The best shape of cluster for the extended Hubbard model on the chain of edge-sharing hexagons at n = 3/4

Spin-½ electrons move on an infinite one-dimensional lattice with sites A, B, C and D in each cell. Each cell's bonds, with the far end's cell offset in brackets, are of two types:
  α (legs): A–B, C–D, B–A(1), D–C(1)
  β (rungs): A–C
Coordination numbers are 3 for A and C, and 2 for B and D.

  H = Σ_bonds [−t T_ij + V n_i n_j] + Σ_sites U d_i,

with T_ij = Σ_σ (c†_iσ c_jσ + h.c.), n_i = n_i↑ + n_i↓ and d_i = n_i↑ n_i↓. Here t = 1, V = 1 and U = 5. There are n = 3/4 electrons per site, or 3 per cell, and e is the ground-state energy per site.

Which of these clusters of seven sites gives the highest lower bound on e? Sites are named by position, so B1 is site B of cell 1.
  (a) A0 B0 C0 A1 B1 A2 B2
  (b) A0 B0 C0 D0 A1 B1 A2
  (c) B0 A1 C1 D1 A2 B2 C2
  (d) B0 A1 B1 C1 A2 B2 C2
  (e) B0 A1 B1 C1 D1 C2 D2
  (f) A0 B0 D0 A1 B1 C1 A2
  (g) A0 B0 C0 A1 B1 C1 D1
  (h) A0 B0 D0 A1 B1 C1 D1
  (i) A0 B0 C0 D0 A1 B1 C1

Bounds are rounded outwards (lower ones down, upper ones up). Gaps come from the printed numbers.

Averaging a ground state over the lattice's symmetries keeps its energy and gives equivalent terms equal means. The equivalent sites are A ~ C and B ~ D. So if a cluster operator h has the same total coefficient, for each type of term, as one cell of H − μ Σ n_i, then 4e − 3μ = ⟨h⟩, which is at least the lowest level λ of h over all sectors of particle number and Sᶻ. Each bound has its own best μ, and a cluster's means refer to a mixture of the lowest states of h with the right density. A cell has four α bonds and one β bond, so with the sites numbered as listed, equal weights are:
cluster | bonds | shape | weight of a bond (α, β) | of a site (A, B)
(a) | α 12 24 45 56 67, β 13 | path | 4/5, 1 | 1/2, 2/3
(b) | α 12 25 34 56 67, β 13 | path | 4/5, 1 | 1/2, 2/3
(c) | α 12 34 47 56, β 23 57 | path | 1, 1/2 | 1/2, 2/3
(d) | α 12 23 35 56, β 24 57 | tree | 1, 1/2 | 1/2, 2/3
(e) | α 12 23 45 56 67, β 24 | tree | 4/5, 1 | 2/3, 1/2
(f) | α 12 24 36 45 57, β 46 | tree | 4/5, 1 | 1/2, 2/3
(g) | α 12 24 45 67, β 13 46 | tree | 1, 1/2 | 1/2, 2/3
(h) | α 12 24 36 45 67, β 46 | tree | 4/5, 1 | 2/3, 1/2
(i) | α 12 25 34 47 56, β 13 57 | 6-ring, one dangling site | 4/5, 1/2 | 1/2, 2/3

Upper bounds come from trial states. Uncorrelated sites, filled at random so as to minimize just the on-site terms, have energy 45/64. A Hartree–Fock state (local spins up to 0.40, a net spin of 0.12 per site) gives e ≤ −0.1457. Matrix-product states of bond dimension 16, 40 and 100 give e ≤ −0.2080, −0.2401 and −0.2537. A gap is the distance from a lower bound to −0.2537, relative to the energy 45/64 + 0.2537 ≈ 0.9568 gained over the uncorrelated sites.

Each bound is at its best μ. N lists the particle numbers in one optimal mixture, with uncertified probabilities.
cluster | equal weights | optimized weights | gap | N | seconds
(a) | −0.5917 | −0.5305 | 29% | 5 (0.79), 6 (0.21) | 2
(b) | −0.5910 | −0.5118 | 27% | 5 (0.80), 6 (0.20) | 2
(c) | −0.6483 | −0.5635 | 32% | 5 (0.85), 6 (0.15) | 1
(d) | −0.5757 | −0.3892 | 14% | 5 (0.81), 6 (0.19) | 0.9
(e) | −0.5019 | −0.4439 | 20% | 5 (0.69), 6 (0.31) | 1
(f) | −0.5494 | −0.3926 | 15% | 5 (0.81), 6 (0.19) | 1
(g) | −0.6070 | −0.4184 | 17% | 5 (0.82), 6 (0.18) | 2
(h) | −0.5068 | −0.3993 | 15% | 5 (0.69), 6 (0.31) | 1
(i) | −0.4706 | −0.3956 | 15% | 5 (0.82), 6 (0.18) | 2

Cluster (d) is best after optimization, while with equal weights (i) is best. More bonds do not settle it: (i) has 7, against 6 in (d). Reweighting helps (g) most, by 0.1886.

The weights of (c), at μ = 2.31, round to
  h = −0.36(T_12 + T_56)/2 − 3.64(T_34 + T_47)/2 − (T_23 + T_57)/2 + 1.55(d_2 + d_5)/2 + 8.45(d_3 + d_7)/2 + 0.33(d_1 + d_6)/2 + 9.67 d_4 − 0.01(n_1 n_2 + n_5 n_6)/2 + 4.01(n_3 n_4 + n_4 n_7)/2 + (n_2 n_3 + n_5 n_7)/2 − 0.5(n_2 + n_5)/2 − 4.12(n_3 + n_7)/2 + 0.02(n_1 + n_6)/2 − 4.64 n_4.
With 0, 1, 2, … electrons the lowest levels are about 0.00, −6.24, −8.61, −8.96, −9.137, −9.184, −9.182, −8.93, −8.62, −7.98, −7.02, −4.92, −0.53, 7.50, 21.52. The proved minimum gives e ≥ [−9.1844 + 2.31 × 3]/4 = −0.5636. A separate certificate, not shown, has less rounded coefficients, and its own minimum over all particle numbers gives −0.5635.

The weights of (f), at μ = 2.37, round to
  h = −0.76(T_12 + T_57)/2 − 3.06(T_24 + T_45)/2 − 0.18 T_36 − T_46 + 1.07(d_1 + d_7)/2 + 7.48 d_4 + 1.45 d_6 + 9.66(d_2 + d_5)/2 + 0.34 d_3 + 1.26(n_1 n_2 + n_5 n_7)/2 + 2.64(n_2 n_4 + n_4 n_5)/2 + 0.1 n_3 n_6 + n_4 n_6 − 0.89(n_1 + n_7)/2 − 2.94 n_4 − 0.91 n_6 − 4.64(n_2 + n_5)/2 − 0.1 n_3.
The levels are about 0.00, −4.97, −7.70, −8.41, −8.647, −8.681, −8.681, −8.38, −7.95, −7.08, −5.78, −3.74, 0.59, 8.37, 21.04. The proved minimum gives e ≥ [−8.6814 + 2.37 × 3]/4 ≥ −0.3929. A separate certificate with less rounded coefficients gives −0.3926.

For (d), at μ = 2.56, h is the sum over rows of the coefficient times the average of the operators.
operators | equal share | mean at equal shares (uncertified) | optimized coefficient, rounded
T_ij on α bonds, total −4:
  T_12, T_56 | 1/2 | 1.08 | −1.43
  T_23, T_35 | 1/2 | 0.87 | −2.57
d_i on A and C, total 10:
  d_2, d_5 | 1/2 | 0.05 | 9.38
  d_4, d_7 | 1/2 | 0.01 | 0.62
d_i on B and D, total 10:
  d_1, d_6 | 2/3 | 0.04 | 2.51
  d_3 | 1/3 | 0.04 | 7.49
n_i n_j on α bonds, total 4:
  n_1 n_2, n_5 n_6 | 1/2 | 0.25 | 1.05
  n_2 n_3, n_3 n_5 | 1/2 | 0.24 | 2.95
n_i on A and C, total −5.12:
  n_2, n_5 | 1/2 | 0.51 | −4.39
  n_4, n_7 | 1/2 | 0.93 | −0.73
n_i on B and D, total −5.12:
  n_1, n_6 | 2/3 | 0.81 | −1.34
  n_3 | 1/3 | 0.72 | −3.78
The terms that leave no choice add −(T_24 + T_57)/2 + (n_2 n_4 + n_5 n_7)/2.
The levels are about 0.00, −5.02, −7.55, −8.62, −9.234, −9.237, −9.234, −9.03, −8.70, −8.14, −6.94, −4.18, 1.25, 8.84, 19.52. The proved minimum gives e ≥ [−9.2375 + 2.56 × 3]/4 ≥ −0.3894. A separate certificate with less rounded coefficients gives −0.3892. Equal weights let ⟨n_4⟩ exceed ⟨n_2⟩ by 0.42, and the optimum brings both to about 0.69.

The gap 0.1355 of (d) splits among the terms of H by the difference of their uncertified means:
term | coefficient per site | mean in the bound | in the best trial state | part of the gap
T_ij on α bonds | −1 | 1.0215 | 0.9132 | 0.108
T_ij on β bonds | −0.25 | 0.8129 | 0.6825 | 0.033
d_i on A and C | 2.5 | 0.0606 | 0.0533 | −0.018
d_i on B and D | 2.5 | 0.0601 | 0.0581 | −0.005
n_i n_j on α bonds | 1 | 0.4399 | 0.4568 | 0.017
n_i n_j on β bonds | 0.25 | 0.3754 | 0.3778 | 0.001

Two shapes can share H, each adding its own λ. Pairing (d) with (a), (b), (c), (e), (f), (g), (h) or (i) gains nothing at this precision.

Result: −0.3892 ≤ e ≤ −0.2537, a gap of 14%. The lower bound comes from the separate certificate for cluster (d). The best mean-field energy found, −0.1457, is too high by 0.1080 to 0.2435.

With U and V set to zero, the optimized bounds become (a) −1.5405, (b) −1.5186, (c) −1.5476, (d) −1.4014, (e) −1.4473, (f) −1.4060, (g) −1.4211, (h) −1.4062 and (i) −1.4004, so now (i) is best.